Bounds on the magnetization curve of the mixed-spin (1/2, 1) Heisenberg antiferromagnet on a bond-depleted square lattice, J = (1, 1/4, 1, 2/3)

Spins 1/2 (A sites) and 1 (B and C sites) sit on an infinite square lattice with 1/8 of its bonds removed. Its 2D cell has four sites (A1, A2, B, C), and A1(1,0) is A1 shifted by (1,0) cells. Each cell's seven bonds form four symmetry classes:
class 1, J₁ = 1: A1–A1(1,0), A2–A2(1,0) (making chains)
class 2, J₂ = 1/4: B–B(1,0) (making chains)
class 3, J₃ = 1: A1–C, A2–C(0,1) (making three-site paths)
class 4, J₄ = 2/3: A1–B, A2–B (making three-site paths)
H = Σ J Sᵢ·Sⱼ − h Σ Sᶻᵢ counts each bond once, with ħ = 1. Bound the ground-state energy per site e at every h ≥ 0, and the field h* at which all spins become polarized.

Decimal bounds and ranges are rounded outwards (lower ends down, upper ends up). Gaps and the trial energy's size come from the rounded bounds.

Let c₁, c₂, c₃, c₄ be the mean of ⟨S·S⟩ over each class, and m that of ⟨Sᶻ⟩, which by site letter is m = (1/2)m(A) + (1/4)m(B) + (1/4)m(C). Then e = (1/2)c₁ + (1/16)c₂ + (1/2)c₃ + (1/3)c₄ − hm. A piece with total spin T has Tᶻ ≤ T, so any rising line under its levels, plotted against T, is an operator inequality in Tᶻ. Averaged over the piece's symmetry copies, it holds for these means in any state. S₁, S₂, … are a piece's spins as listed, and a sum of spins shares its letter with its quantum number.

The bond A1–A1(1,0) has levels −3/4, 1/4 at T = 0, 1, so c₁ ≥ max[−3/4, 2m(A) − 3/4].
The bond B–B(1,0) has levels −2, −1, 1 at T = 0, 1, 2, so c₂ ≥ max[−2, 2m(B) − 2, 4m(B) − 3].
The bond A1–C has levels −1, 1/2 at T = 1/2, 3/2, so c₃ ≥ max[−1, (3/2)m(A) + (3/2)m(C) − 7/4].
The bond A1–B likewise gives c₄ ≥ max[−1, (3/2)m(A) + (3/2)m(B) − 7/4].
(a) On the four-arm star {A1, A1(1,0), A1(−1,0), B, C}, K = S₂+S₃+S₄+S₅ and T = S₁+K give S₁·K = (1/2)T(T+1) − (1/2)K(K+1) − 3/8. Its lowest level for each T is −1, −3/2, −2, 3/2 at T = 1/2, 3/2, 5/2, 7/2, and Tᶻ averages to 3m(A) + m(B) + m(C). So
  2c₁ + c₃ + c₄ ≥ max[−2, (21/2)m(A) + (7/2)m(B) + (7/2)m(C) − 43/4].
(b) On the two-arm star {A1, B, C}, K = S₂+S₃ and T = S₁+K give S₁·K = (1/2)T(T+1) − (1/2)K(K+1) − 3/8. Its lowest level for each T is −1, −3/2, 1 at T = 1/2, 3/2, 5/2, and Tᶻ averages to m(A) + m(B) + m(C). So
  c₃ + c₄ ≥ max[−3/2, (5/2)m(A) + (5/2)m(B) + (5/2)m(C) − 21/4].
(c) On the two-arm star {A1, A1(1,0), A1(−1,0)}, K = S₂+S₃ and T = S₁+K give S₁·K = (1/2)T(T+1) − (1/2)K(K+1) − 3/8. Its lowest level for each T is −1, 1/2 at T = 1/2, 3/2, and Tᶻ averages to 3m(A). So
  2c₁ ≥ max[−1, (9/2)m(A) − 7/4].
(d) On the two-arm star {C, A1, A2(0,−1)}, K = S₂+S₃ and T = S₁+K give S₁·K = (1/2)T(T+1) − (1/2)K(K+1) − 1. Its lowest level for each T is −2, −1, 1 at T = 0, 1, 2, and Tᶻ averages to 2m(A) + m(C). So
  2c₃ ≥ max[−2, 2m(A) + m(C) − 2, 4m(A) + 2m(C) − 3].

Minimizing e under these, with c₁ ≤ 1/4, c₂ ≤ 1, c₃ ≤ 1/2, c₄ ≤ 1/2, |m(A)| ≤ 1/2, |m(B)| ≤ 1 and |m(C)| ≤ 1, gives a broken line:
h | optimal c₁, c₂, c₃, c₄ | optimal m(A), m(B), m(C) | e ≥
0 to 1/3 | −1/4, −2, −1, −1/2 | −1/2, 0, 1 | −11/12
1/3 to 1/2 | −1/4, −2, −1/2, −1 | 1/6, 0, 2/3 | −5/6 − (1/4)h
1/2 to 1 | −1/4, −4/3, −1/2, −1 | 1/6, 1/3, 2/3 | −19/24 − (1/3)h
1 to 7/6 | −3/8, −1, −1/2, −3/4 | 1/6, 1/2, 2/3 | −3/4 − (3/8)h
7/6 to 15/8 | −27/68, −1, −8/17, −25/34 | 3/17, 1/2, 23/34 | −605/816 − (13/34)h
15/8 to 3 | −1/2, −1, −3/16, −13/16 | 1/8, 1/2, 11/12 | −65/96 − (5/12)h
3 to 21/5 | −1/2, 1/4, −1/16, −11/32 | 1/8, 13/16, 1 | −73/192 − (33/64)h
above 21/5 | 1/4, 1, 1/2, 1/2 | 1/2, 1, 1 | 29/48 − (3/4)h
As e is concave in h, and its slope is at least −3/4, only the corners need proof, each by a positive combination of the inequalities. For example:
  h = 0: e = (1/16)c₂ + (1/6)c₃ + (1/4)(2c₁ + c₃ + c₄) + (1/12)(c₃ + c₄) ≥ −1/8 − 1/6 − 1/2 − 1/8 = −11/12
  h = 7/6: e = (1/24)(c₂ − 2m(B)) + (1/48)(c₂ − 4m(B)) + (1/24)(2c₃ − 3m(A) − 3m(C)) + (1/24)(2c₄ − 3m(A) − 3m(B)) + (1/4)(2c₁ + c₃ + c₄) + (1/6)(c₃ − 2m(A) − m(C)) ≥ −1/12 − 1/16 − 7/48 − 7/48 − 1/2 − 1/4 = −19/16
  h = 21/5: e = (1/2)(c₁ − 2m(A)) + (1/16)(c₂ − 4m(B)) + (1/10)(2c₃ − 3m(A) − 3m(C)) + (1/60)(2c₄ − 3m(A) − 3m(B)) + (3/20)(2c₃ + 2c₄ − 5m(A) − 5m(B) − 5m(C)) ≥ −3/8 − 3/16 − 7/20 − 7/120 − 63/40 = −611/240

Trial states give upper bounds. In the cone state the spins have azimuth 0° at A1, 0° at A2, 180° at B, 180° at C, advancing by 180° and 0° per cell along the axes, and one polar angle θ. So e ≤ −(29/48) sin²θ + (29/48) cos²θ − (3/4)h cos θ, which is least at cos θ = (9/29)h, up to 1.
State 1 has all spins up: c₁ = 1/4, c₂ = 1, c₃ = 1/2, c₄ = 1/2 and m = 3/4, so e ≤ 29/48 − (3/4)h.

The pieces are added one at a time below. Gaps are relative to 0.604, the size of the trial energy at h = 0. The last column is what the inequalities allow once e is at most the trial energy, before that is rounded.
h | e ≥ from bonds | with (a) | with (b) | with (c) | with (d) | e ≤ | gap | m over its saturated value
0 | −1.334 | −0.959 | −0.917 | −0.917 | −0.917 | −0.604 (cone) | 52% | ≤ 0.59
1 | −1.521 | −1.193 | −1.167 | −1.167 | −1.125 | −0.720 (cone) | 67% | ≤ 0.77
2 | −1.771 | −1.521 | −1.517 | −1.511 | −1.511 | −1.069 (cone) | 73% | 0.12 to 0.90
3 | −2.021 | −2.021 | −1.985 | −1.928 | −1.928 | −1.651 (cone) | 46% | 0.36 to 1.00
4 | −2.521 | −2.521 | −2.453 | −2.443 | −2.443 | −2.395 (state 1) | 7.9% | 0.62 to 1.00

Above h = 21/5 the lower bound equals the polarized state's energy, so h* ≤ 21/5. The cone is lower than that state up to h = 29/9. Small tilts εu, with u = 7, 7, −2, −2 on A1, A2, B, C and reversed with each step along the first axis, do better. As Σ(uᵢ − uⱼ)² is 392, 16, 162 and 162 by class, they change a cell's energy by ε²/2 times hΣSᵢuᵢ² − ΣJSᵢSⱼ(uᵢ − uⱼ)² = 57h − 237, which is negative for h < 79/19. So 4.157 ≤ h* ≤ 4.200.